Effective mass along ∇x from the ground state's density, in a base-centred orthorhombic lattice with space group Cmcm

In the infinite continuum, H = −∇² + (∇²√ρ)/√ρ has ground state √ρ, where

ρ = 1 + 0.3 C₁ + 0.6 C₂
C₁ = cos x cos y
C₂ = sin 2y sin z

The coordinates are the phases of the reciprocal basis vectors, in which ∇² = ∂x² + 1.5∂y² + 2∂z². For small k along ∇x the lowest band is φ|k|². Bound φ = m/m*, which is also a mean-field condensate's superfluid fraction at this density.

Bounds are rounded outwards (lower ones down, upper ones up). Percentages come from the printed numbers.

For periodic u, the state √ρ exp(iκ(x + u)) has energy κ²J, where J = ⟨ρ|∇(x + u)|²⟩ is a mean over the cell. The best u is exact to order κ², so φ = min J. Subdividing the cell proves 0.17 ≤ ρ ≤ 1.83, so φ ≥ 0.17. By Cauchy–Schwarz, any conserved current also gives a lower bound. A uniform one gives φ ≥ 1/⟨1/ρ⟩ ≥ 0.85, and straight streamlines (Leggett) the mean of each line's harmonic mean, φ ≥ 0.97. At fixed x, ρ averages to 1, so no u(x) improves on φ ≤ 1.

Any u has a residual r = ∇·ρ∇(x + u), and correcting it would lower J by exactly ⟨r (−∇·ρ∇)⁻¹ r⟩. Replacing ρ there by its extremes puts the minimum between J − R/0.17 and J − R/1.83, where R = ⟨r (−∇²)⁻¹ r⟩. These five waves are needed, with −∇²f = tf:

wave | t | mean square
f₁ = sin x cos y | 2.5 | 1/4
f₂ = sin 2x | 4 | 1/2
f₃ = sin x sin y sin z | 4.5 | 1/8
f₄ = sin 2x cos 2y | 10 | 1/4
f₅ = sin x sin 3y sin z | 16.5 | 1/8

∇x·∇C₁ = −f₁ and ∇x·∇C₂ = 0. So u = 0 has r = −0.3 f₁ and R = 0.3²×(1/4)/2.5 ≈ 0.009000, giving 0.9470 ≤ φ ≤ 0.9951, which gains nothing from below. Next vary u in f₁.

−∇·(C₁∇f₁) = (1/2) f₂ + (5/4) f₄
−∇·(C₂∇f₁) = −(1/4) f₃ + (11/4) f₅

With coefficient c₁, J = 1 + 0.15 c₁ + 0.625 c₁². Near its minimum, u = −0.12 f₁ has J ≈ 0.99100 and
r = 0.018 f₂ − 0.018 f₃ + 0.045 f₄ + 0.198 f₅.
Then R ≈ 0.000397 (75% from f₅, 13% from f₄, 10% from f₂ and the rest from f₃), so 0.9886 ≤ φ ≤ 0.9908. The best u has the symmetry of ∇x·∇ρ, and all such waves up to a cutoff give:

symmetrized waves in u | J ≤ | φ ≥ | φ ≤ | width/(1 − φ) | time
1 with t ≤ 2.5 | 0.9911 | 0.9886 | 0.9908 | 23% | 5 ms
3 with t ≤ 4.5 | 0.9910 | 0.9888 | 0.9908 | 21% | 1 ms
8 with t ≤ 12 | 0.9909 | 0.9890 | 0.9908 | 19% | 1 ms
18 with t ≤ 22.5 | 0.99058 | 0.99039 | 0.99056 | 1.8% | 6 ms
42 with t ≤ 40.5 | 0.990549 | 0.990484 | 0.990543 | 0.62% | 1 ms
94 with t ≤ 70.5 | 0.990538 | 0.990523 | 0.990537 | 0.15% | 7 ms
207 with t ≤ 120.5 | 0.9905346 | 0.9905329 | 0.9905345 | 0.017% | 9 ms
458 with t ≤ 204 | 0.99053419 | 0.99053410 | 0.99053418 | 0.00085% | 31 ms

So 1.00955627 ≤ m*/m ≤ 1.00955636. Second order in ρ − 1 gives 1 − 0.009000, which is provably too high, by about 4.9% of 1 − φ. Along ∇y, φ lies in [0.90992, 0.90993], so that direction is heavier. Along ∇z, φ lies in [0.97607, 0.97608], so that direction is heavier.

Changing the modulation gives:

ρ | second order | certified φ
1 + 0.15 C₁ + 0.3 C₂ | 0.99775 | [0.99772, 0.99773]
1 + 0.6 C₂ | 1 | 1
1 + 0.3 C₁ | 0.99100 | [0.99090, 0.99091]